Free energy of the lattice gas with at most three particles to a bond on the trellis lattice

The infinite trellis lattice has sites A and B in each cell (x,y). The bonds are A–A(1,0), A–B, A–B(−1,0), A–B(0,−1), B–B(1,0) and their translates, where a bare letter means cell 0. Each site holds n = 0 to 3 particles, and cᵢⱼ is 1 if nᵢ + nⱼ > 3 and otherwise 0. The Boltzmann weight has a factor (1 − cᵢⱼ) for each bond and 2^nᵢ for each site. Z sums these weights on a box of N sites with free boundaries. Bound p = lim (ln Z)/N, which is −βf per site.

Bounds are rounded outwards (lower ones down, upper ones up). Gaps and percentages come from the printed numbers.

Label sublattices by x mod 3, and give the states 0, 1, 2, 3 independent probabilities (1/3, 2/3, 0, 0) on A₀, A₂, B₀ and B₁; (1/7, 2/7, 4/7, 0) on A₁ and B₂, which breaks no exclusion. By Gibbs–Bogoliubov, p is at least any state's entropy plus its mean log weight, here 0.7429 + (58/63) ln 2, so p ≥ 1.3810.

Order the sites by y, then x, then letter, and write the weight as a product of one factor W per site, which depends on that site and on a few earlier ones, its shield. Summing over the last site turns its W into a number R(shield), and so on backwards, so each site multiplies Z by between min R and max R. Moving a positive factor from some sites in one W to their translates in another leaves p unchanged, and can make R more even. Each site is numbered 0, and its shield 1, 2, … is the first k of its list, but always includes those before the semicolon, with which it interacts.
A: B(−1,0), A(−1,0), B(0,−1); B(1,−1), B(2,−1), B(3,−1), B(4,−1)
B: A, B(−1,0); B(1,−1), B(2,−1), B(3,−1), B(−2,0), B(4,−1)
States that break an exclusion within the shield cannot occur, and are left out.

With nothing moved, only the sites that interact with site 0 matter.
A: With the exclusion already obeyed on 1–2, W = (1 − c₀₁)(1 − c₀₂)(1 − c₀₃) · 2^n₀. The 40 sums run from R(003) = 1 to R(000) = 1 + 2 + 4 + 8 = 15.
B: With the exclusion already obeyed on 1–2, W = (1 − c₀₁)(1 − c₀₂) · 2^n₀, so R(00) = 1 + 2 + 4 + 8 = 15, R(01) = R(10) = R(11) = 1 + 2 + 4 = 7, R(03) = R(30) = 1, and otherwise R = 3.
Hence 1 × 1 ≤ e^(2p) ≤ 15 × 15, and 0.000 ≤ p ≤ 2.709.

At k = 2, move factors from 2 of A to 0 of A; 1 of A to 0 of B; 3 of A to 0 of B; 1 of B to 0 of A and 2 of B to 0 of B.
A: With the exclusion already obeyed on 1–2, W = (1 − c₀₁)(1 − c₀₂)(1 − c₀₃) · 2^n₀ · (11/12)^(n₀² − n₁² − n₂² − n₃²) · (6/7)^(n₀²). The 40 sums run from R(003) = 2.188 to R(122) = 2.188 + 3.439 = 5.627.
B: With the exclusion already obeyed on 1–2, W = (1 − c₀₁)(1 − c₀₂) · 2^n₀ · (11/12)^(2n₀²) · (7/6)^(−n₀² + n₁² + n₂²), so R(00) = 1 + 1.4405 + 1.0764 + 0.4172 ≈ 3.934, R(01) = R(10) = 1.1667 + 1.6806 + 1.2558 ≈ 4.103, R(02) = R(20) = 1.8526 + 2.6687 ≈ 4.521, R(03) = R(30) = 4.004, R(11) = 1.361 + 1.961 + 1.465 = 4.787, R(12) = R(21) = 2.1614 + 3.1134 ≈ 5.275.
Hence, rounding outwards, 2.188 × 3.934 ≤ e^(2p) ≤ 5.627 × 5.275, and 1.076 ≤ p ≤ 1.696.

Next, arbitrary moved factors are optimized for each side separately, the lower one by a local search. The upper bound is then the Markov entropy decomposition, which replaces the entropy per site by that of a site given its shield. Gaps are relative to Δ ≈ 1.52, the midpoint of the best bounds.
k | shield states | p ≥ | p ≤ | gap/Δ | time
2 | 50 | 1.495 | 1.545 | 3.3% | 0.1 s
3 | 80 | 1.495 | 1.545 | 3.3% | 0.1 s
4 | 200 | 1.495 | 1.524 | 1.9% | 0.2 s
5 | 600 | 1.507 | 1.519 | 0.79% | 0.5 s
6 | 1,750 | 1.5143 | 1.5175 | 0.21% | 2 s
7 | 5,010 | 1.5158 | 1.5169 | 0.072% | 14 s

Adding B(3,−1) for A and B(−2,0) for B at k = 6 divides the gap by 3.8, while adding B(1,−1) for B at k = 3 doesn't change it to the digits shown. The Bethe approximation, 1.5337, lies 1.1% of Δ above the best upper bound. At k = 5, the upper bound is 2.709 with nothing moved, 1.560 with one-site factors, 1.521 with pairs and 1.519 with triples, as with all factors.

The local distribution that attains the k = 7 upper bound has, uncertified, ⟨nᵢ⟩ = 0.926, against 0.921 in the product state. With the weight 2^(nᵢ) changed to w^(nᵢ), the bounds on p are these.
w | product state ≥ | k = 5 ≥ | k = 5 ≤
5/4 | 0.986 | 1.1120 | 1.1135
3/2 | 1.130 | 1.2569 | 1.2627
5/3 | 1.218 | 1.3453 | 1.3535
2 | 1.381 | 1.507 | 1.519
5/2 | 1.594 | 1.720 | 1.732
3 | 1.779 | 1.900 | 1.916
5 | 2.339 | 2.398 | 2.467